Five particles with springs and a Gaussian core in one dimension: the lowest level of each permutation symmetry

Five particles of equal mass move in the one-dimensional continuum at zero total momentum, with H = Σpᵢ²/2m + Σv(rᵢⱼ) over 10 pairs and v(r) = r² + 2 exp(−(r/0.5)²). Units are ħ = m = 1. Functions of their positions are sorted by Young diagrams, from the symmetric [5] to the antisymmetric [1,1,1,1,1]. Bound the bottom E of the spectrum for each diagram. Which orderings follow?

Bounds and ranges are rounded outwards (lower ends down, upper ends up). Gaps come from the printed numbers.

Pairs. At zero total momentum H is the sum over pairs of ap² + v with a = 2/5 (Hall–Post), so an even pair is above that operator's lowest even level, and an odd pair above its lowest odd one. These are at least 1.530 and 2.159. On average, even pairs outnumber odd ones by the diagram's content, Σ(column − row).
Stars. H is also half the sum, over each choice of a central particle, of the others moving independently around it in ap² + v with a = 1/4 (Lévy-Leblond). They must fill its levels as if each column of the diagram were one kind of fermion. Let Fₙ be the sum of the lowest n, and F′ₙ the same for particles that must vanish at the centre, which see each odd level twice. A column of length n then contributes [(5 − n)Fₙ + nF′ₙ₋₁]/2. The lowest states are at or above 1.435, 1.821, 2.988, 3.791 and 4.805.
diagram | content | even, odd pairs | pairs: E ≥ | star sum | stars: E ≥
[5] | 10 | 10, 0 | 15.30 | 10 F₁ | 14.35
[4,1] | 5 | 7.5, 2.5 | 16.87 | 1.5 F₂ + F′₁ + 6 F₁ | 15.31
[3,2] | 2 | 6, 4 | 17.81 | 3 F₂ + 2 F′₁ + 2 F₁ | 16.28
[3,1,1] | 0 | 5, 5 | 18.44 | F₃ + 1.5 F′₂ + 4 F₁ | 17.44
[2,2,1] | −2 | 4, 6 | 19.07 | F₃ + 1.5 F′₂ + 1.5 F₂ + F′₁ | 18.41
[2,1,1,1] | −5 | 2.5, 7.5 | 20.01 | 0.5 F₄ + 2 F′₃ + 2 F₁ | 22.75
[1,1,1,1,1] | −10 | 0, 10 | 21.59 | 2.5 F′₄ | 28.06
Stars beat pairs for [2,1,1,1] and [1,1,1,1,1].

Upper bounds come from one determinant for each column, a product that has exactly that symmetry because the columns fill nested sets of oscillator orbitals, the lowest being exp(−r²/2s). With Q quanta, their internal kinetic energy is (Q + 2)/2s, and their potential energy is a sum of Talmi integrals Iₖ, the means of v in the densities r²ᵏ exp(−r²/2s). As v is convex in r², any tangent α + λr² lies below it, and that solvable problem bounds E from the same side (envelope theory). The gap to the best lower bound is relative to the trial state's kinetic energy.
diagram | Q | ⟨V⟩ | s | E ≤ | envelope: E ≥ | gap
[5] | 0 | 10I₀ | 0.538 | 15.93 | 9.48 | 34%
[4,1] | 1 | (15/2)I₀ + (5/2)I₁ | 0.447 | 17.59 | 11.42 | 21%
[3,2] | 2 | (23/4)I₀ + (7/2)I₁ + (3/4)I₂ | 0.404 | 19.47 | 13.81 | 34%
[3,1,1] | 3 | (19/4)I₀ + (39/8)I₁ − (3/2)I₂ + (15/8)I₃ | 0.383 | 21.95 | 16.49 | 54%
[2,2,1] | 4 | (57/16)I₀ + (91/16)I₁ − (33/16)I₂ + (45/16)I₃ | 0.367 | 24.15 | 19.36 | 59%
[2,1,1,1] | 6 | (35/16)I₀ + (535/64)I₁ − (75/8)I₂ + (475/32)I₃ − (175/16)I₄ + (315/64)I₅ | 0.351 | 29.50 | 25.41 | 36%
[1,1,1,1,1] | 10 | a sum up to I₇ | 0.336 | 40.57 | 37.95 | 15%

What follows. The bounds order 18 of the 21 pairs of diagrams, through chains of these steps: [5] is below [4,1]; [4,1] is below [3,2], [3,1,1] and [2,2,1]; [3,2], [3,1,1] and [2,2,1] are below [2,1,1,1]; [2,1,1,1] is below [1,1,1,1,1]. The step from [5] to [4,1] costs between 0.9 and 2.3.